The saturation field of a spin-½ Heisenberg strip with three sites, one triangle and one square per cell

Each cell n ∈ ℤ has spins aₙ, bₙ and cₙ of length ½ (ħ = 1), and

H = H₀ − h Sᶻ_total, with H₀ = Σₙ [aₙ·bₙ + aₙ·cₙ + aₙ·bₙ₊₁ + bₙ·bₙ₊₁ + bₙ·cₙ₊₁ + cₙ·aₙ₊₂].

Bracket h_sat, the least h at which the polarized state is a ground state.

Upper bounds are rounded up.

The polarized state has ⟨H₀⟩ = 1.5 per cell. A magnon (one spin lowered by a step) of momentum k costs an eigenvalue of h + T, where the Hermitian matrix T has

T_aa = −2, T_bb = −2.5 + cos k, T_cc = −1.5, T_ab = 0.5 (1 + e^(ik)), T_ac = 0.5 (1 + e^(−2ik)), T_bc = 0.5 e^(ik).

With u = cos k, det(h + T) = h³ + uh² − 6h² − u²h − 4uh + 11h + 2u⁴ + u² + 3.25u − 6.25. This is h(h − 3)(h − 2) at k = 0 and h³ − 7h² + 14h − 6.5 at k = π. Over all k, the largest root in h occurs at k ≈ 0.914π. Below it a magnon lowers the energy, so h_sat ≥ h₁ ≈ 3.66439.

For each spin let ν = ½ − Sᶻ and β = S⁺. Then, summing the quadratic form over sites, H = const + β†(h + T)β + V, with

V = Σₙ [ν(aₙ)ν(bₙ) + ν(aₙ)ν(cₙ) + ν(aₙ)ν(bₙ₊₁) + ν(bₙ)ν(bₙ₊₁) + ν(bₙ)ν(cₙ₊₁) + ν(cₙ)ν(aₙ₊₂)].

Every part is nonnegative at h₁, so h_sat = h₁ exactly.

For comparison, H is the sum of the translates of

K = (1/2) (a₁·b₁ + a₂·b₂ + a₁·c₁ + a₂·c₂) + a₁·b₂ + b₁·b₂ + b₁·c₂ + c₁·a₃ − h[(1/3) (aᶻ₁ + aᶻ₂ + aᶻ₃) + (1/2) (bᶻ₁ + bᶻ₂ + cᶻ₁ + cᶻ₂)],

whose polarized state lies below all its states with 1, 2, 3 and 4 magnons beyond h ≈ 4.209, 3.506, 3.047 and 2.499 respectively (no larger number needs more than the highest of these), so h_sat ≤ 4.209. Adding to K the best terms that cancel between translates gives 3.66440.

With coupling g on cₙ·aₙ₊₂, the cluster a₁…c₃ confirms each h₁ as h_sat to 0.00001:

g | h₁ | reached at
−1 | (4 + √10)/2 ≈ 3.5811 | k = π
0.25 | (17 + √141)/8 ≈ 3.6093 | k = π
0.5 | 3.6208 | k = π
1.5 | 3.7907 | k ≈ 0.872π
2 | 4.0330 | k ≈ 0.878π
3 | 4.8489 | k = π